A sum of squares for two coupled anharmonic coordinates

(a) A particle in two dimensions has H = −∇² + V with V = y⁴ + 2x² − xy/4 (ħ²/2m = 1). E₀ is its lowest energy. Enclose E₀ between a sum of squares and a Gaussian.
(b) As in (a), with V = y⁴ + 2x² − xy.
(c) As in (a), with V = y⁴ + 2x² − 2xy.

Bounds are rounded outwards (lower ones down, upper ones up). Gaps and percentages come from the rounded numbers as printed.

(a) For any real vector field W, H = ΣAᵢ†Aᵢ + U with Aᵢ = ∂ᵢ + Wᵢ and U = V + div W − |W|². So E₀ ≥ min U.

W = (4x/3, 4y/3) has div W = 8/3 and |W|² = 16x²/9 + 16y²/9, so
  U = y⁴ + 2x²/9 − xy/4 − 16y²/9 + 8/3
    = (y² − 43/45)² + (2/9)(x − 9y/16)² + 121y²/1920 + 3551/2025
and E₀ ≥ 3551/2025 > 1.75.

W = (4x/3, y) has div W = 7/3 and |W|² = 16x²/9 + y², so
  U = y⁴ + 2x²/9 − xy/4 − y² + 7/3
    = (y² − 11/20)² + (2/9)(x − 9y/16)² + 19y²/640 + 2437/1200
and E₀ ≥ 2437/1200 > 2.03.

W = (7x/5 − y/20, 9y/10 − x/20) has div W = 23/10 and |W|² = 157x²/80 − 23xy/100 + 13y²/16, so
  U = y⁴ + 3x²/80 − xy/50 − 13y²/16 + 23/10
    = (y² − 7/16)² + (3/80)(x − 4y/15)² + 359y²/6000 + 2699/1280
and E₀ ≥ 2699/1280 > 2.10.

Upper bound. Let ψ² be Gaussian with covariance C = [[α, κ], [κ, β]] and mean 0, so that its kinetic energy is tr C⁻¹/4. Here ⟨V⟩ = 3β² + 2α − κ/4. With α = 1/3, β = 1/3 and κ = 0, E₀ ≤ (3/4 + 3/4) + (1/3 + 2/3) = 5/2 = 2.5.

So 2.10 ≤ E₀ ≤ 2.50, a gap of 16% of the zero-point energy (2.47). Numerically (uncertified) E₀ ≈ 2.473. On the same scale the lower bounds 1.75, 2.03 and 2.10 miss it by 29%, 18% and 15%, and the upper by 1.1%.

(b) W = (x, y) has div W = 2 and |W|² = x² + y², so
  U = y⁴ + x² − xy − y² + 2
    = (y² − 5/8)² + (x − y/2)² + 103/64
and E₀ ≥ 103/64 > 1.60.

W = (7x/5 − y/5, 11y/10 − x/5) has div W = 5/2 and |W|² = 2x² − xy + 5y²/4, so
  U = y⁴ − 5y²/4 + 5/2
    = (y² − 5/8)² + 135/64
and E₀ ≥ 135/64 > 2.10.

Upper bound. Here ⟨V⟩ = 3β² + 2α − κ. With α = 1/3, β = 1/3 and κ = 0, E₀ ≤ (3/4 + 3/4) + (1/3 + 2/3) = 5/2 = 2.5.

So 2.10 ≤ E₀ ≤ 2.50, a gap of 16% of the zero-point energy (2.45). Numerically (uncertified) E₀ ≈ 2.451. On the same scale the lower bounds 1.60 and 2.10 miss it by 35% and 14%, and the upper by 2.0%.

(c) W = (2x/3, 2y/3) has div W = 4/3 and |W|² = 4x²/9 + 4y²/9, so
  U = y⁴ + 14x²/9 − 2xy − 4y²/9 + 4/3
    = (y² − 5/9)² + (14/9)(x − 9y/14)² + y²/42 + 83/81
and E₀ ≥ 83/81 > 1.024.

W = (4x/3 − 5y/12, y − 5x/12) has div W = 7/3 and |W|² = 281x²/144 − 35xy/18 + 169y²/144, so
  U = y⁴ + 7x²/144 − xy/18 − 169y²/144 + 7/3
    = (y² − 43/72)² + (7/144)(x − 4y/7)² + 5y²/1008 + 10247/5184
and E₀ ≥ 10247/5184 > 1.976.

Upper bound. Here ⟨V⟩ = 3β² + 2α − 2κ. With α = 1/3, β = 1/3 and κ = 1/12, E₀ ≤ (4/5 + 4/5) + (1/3 + 2/3 − 1/6) = 73/30 < 2.434.

So 1.976 ≤ E₀ ≤ 2.434, a gap of 19% of the zero-point energy (2.44). Numerically (uncertified) E₀ ≈ 2.3765. On the same scale the lower bounds 1.024 and 1.976 miss it by 55% and 16%, and the upper by 2.4%.